Weighted Anderson clusters for the spin-½ Heisenberg dimer–plaquette chain

Each cell n ∈ ℤ has spins aₙ, bₙ, cₙ and dₙ of length ½ (ħ = 1), and

H = Σₙ [−aₙ·bₙ − aₙ·cₙ − bₙ·dₙ − cₙ·dₙ + 0.25 bₙ·cₙ + 1.5 dₙ·aₙ₊₁].

Bound the ground-state energy per cell, e, by sharing each coupling among its copies in a finite cluster, equally and then optimally.

Gaps come from the printed, rounded bounds.

If the translates of K add up to H, then e is at least K's lowest level. All bounds are verified and rounded outwards. On the consecutive sites a₁, b₁, c₁, d₁, a₂ (written a₁…a₂), equal shares give

K = −a₁·b₁ − a₁·c₁ − b₁·d₁ − c₁·d₁ + (1/4) b₁·c₁ + (3/2) d₁·a₂.

For total spin 3/2, with a₁ + b₁, a₁ + b₁ + c₁ and a₁ + b₁ + c₁ + d₁ of lengths (0, ½, 1), (1, ½, 1), (1, 3/2, 1) or (1, 3/2, 2), the matrix is [[7/8, 11√3/48, −√6/6, 0], [11√3/48, 5/12, −√2/6, 0], [−√6/6, −√2/6, 5/24, 3√15/16], [0, 0, 3√15/16, −3/2]]. The sectors of K begin at −1.3125 for total spin ½ (5 multiplets), −1.7764 for 3/2 (4) and −0.5625 for 5/2 (1). So e ≥ −1.777.

On a₁…b₂, equal shares give

K = −(1/2) (a₁·b₁ + a₂·b₂) − a₁·c₁ − b₁·d₁ − c₁·d₁ + (1/4) b₁·c₁ + (3/2) d₁·a₂.

The sectors of K begin at −1.400 for total spin 0 (5 multiplets), −1.7422 for 1 (9), −1.644 for 2 (5) and −0.5625 for 3 (1). So e ≥ −1.743.

The lowest multiplet has ⟨a₁·b₁⟩ = 0.25 and ⟨a₂·b₂⟩ = 0.19. To first order, moving part of a negative coupling to a copy with a lower mean raises the level. Optimizing and rounding gives

K = −a₂·b₂ − a₁·c₁ − b₁·d₁ − c₁·d₁ + 0.25 b₁·c₁ + 1.5 d₁·a₂.

The sectors of K begin at −1.673 for total spin 0, −1.724 for 1, −1.568 for 2 and −0.5625 for 3. So e ≥ −1.724.

Matrix-product states of bond dimension χ give e ≤ −1.597 (χ = 2), −1.627 (χ = 4), −1.635 (χ = 8), −1.638 (χ = 16) and −1.639 (χ = 32 to 48). For 14 of the 34 clusters tried, picked by their results, the table has the lower bound with equal shares, that level's total spin, and the bound with optimized shares. A gap is the distance to −1.639 as a fraction of |e| ≈ 1.639.

cluster | spins | states | equal shares | total spin | gap | optimized | gap | time
a₁…a₂ | 5 | 32 | −1.777 | 3/2 | 8.4% | −1.777 | 8.4% | 0.01 s
d₁…a₃ | 6 | 64 | −1.687 | 1 | 2.9% | −1.687 | 2.9% | 0.01 s
c₁…a₃ | 7 | 128 | −1.697 | ½ | 3.5% | −1.687 | 2.9% | 0.04 s
c₁…b₃ | 8 | 256 | −1.698 | 0 | 3.6% | −1.687 | 2.9% | 0.06 s
b₁…b₃ | 9 | 512 | −1.677 | ½ | 2.3% | −1.669 | 1.8% | 0.1 s
a₁…b₃ | 10 | 1024 | −1.697 | 1 | 3.5% | −1.666 | 1.6% | 0.2 s
b₁…c₃ | 10 | 1024 | −1.654 | 1 | 0.92% | −1.654 | 0.92% | 0.07 s
c₁…d₃ | 10 | 1024 | −1.697 | 1 | 3.5% | −1.666 | 1.6% | 0.2 s
d₁…a₄ | 10 | 1024 | −1.694 | 0 | 3.4% | −1.678 | 2.4% | 0.3 s
a₁…c₃ | 11 | 2048 | −1.676 | 3/2 | 2.3% | −1.653 | 0.85% | 0.2 s
b₁…d₃ | 11 | 2048 | −1.676 | 3/2 | 2.3% | −1.653 | 0.85% | 0.2 s
b₁…a₄ | 12 | 4096 | −1.674 | 1 | 2.1% | −1.651 | 0.73% | 1 s
b₁…b₄ | 13 | 8192 | −1.663 | ½ | 1.5% | −1.651 | 0.73% | 3 s
a₁…b₄ | 14 | 16384 | −1.679 | 1 | 2.4% | −1.651 | 0.73% | 5 s

So −1.651 ≤ e ≤ −1.639. The lower bound comes from the row a₁…b₄, whose shares are listed below. The cluster d₁…a₄, which cuts b₁·d₁, c₁·d₁ on the left and a₄·b₄, a₄·c₄ on the right, leaves an optimized gap of 0.039, which is 2.6 times the 0.015 of b₁…c₃, which cuts a₁·b₁, a₁·c₁ on the left and b₃·d₃, c₃·d₃ on the right. On b₁…d₃ optimizing gains 0.023. With the rest kept equal, reweighting aₙ·bₙ, aₙ·cₙ, bₙ·dₙ and cₙ·dₙ alone recovers 99.8% of the unrounded gain; bₙ·cₙ alone, under 0.1%; dₙ·aₙ₊₁ alone, under 0.1%.

On a₁…b₄, the rounded shares below, listed from left to right, prove e ≥ −1.651. At the optimum, some state of the lowest level gives all copies of a term one mean. The means are uncertified.

term | copies' means at equal shares | new shares | common mean at the optimum | trial state
aₙ·bₙ | 0.25, 0.20, 0.20, 0.20 | −0.02, −0.5, −0.45, −0.03 | 0.211 | 0.208
aₙ·cₙ | 0.25, 0.21, 0.21 | −0.02, −0.51, −0.47 | 0.211 | 0.208
bₙ·dₙ | 0.21, 0.21, 0.20 | −0.38, −0.53, −0.09 | 0.210 | 0.208
cₙ·dₙ | 0.21, 0.20, 0.19 | −0.38, −0.53, −0.09 | 0.210 | 0.208
bₙ·cₙ | 0.25, 0.25, 0.25 | 0.13, 0.19, −0.07 | 0.250 | 0.250
dₙ·aₙ₊₁ | −0.59, −0.59, −0.63 | 0.67, 0.76, 0.07 | −0.580 | −0.579

Periodic rings have the uncertified energies per cell −1.6866 for 2 cells (below [−1.651, −1.639]), −1.5994 for 3 (above) and −1.6481 for 4 (inside).

With coupling J on dₙ·aₙ₊₁, the cluster a₁…b₂ has these rounded best shares. The upper bounds use χ ≤ 16.

J | equal-share bound | shares of aₙ·bₙ | e ≥ | e ≤
0.375 | −1.099 | −1/12, −11/12 | −1.098 | −1.069
0.75 | −1.293 | 0, −1 | −1.287 | −1.236
2.25 | −2.238 | 0, −1 | −2.209 | −2.095
3 | −2.757 | −0.1, −0.9 | −2.720 | −2.582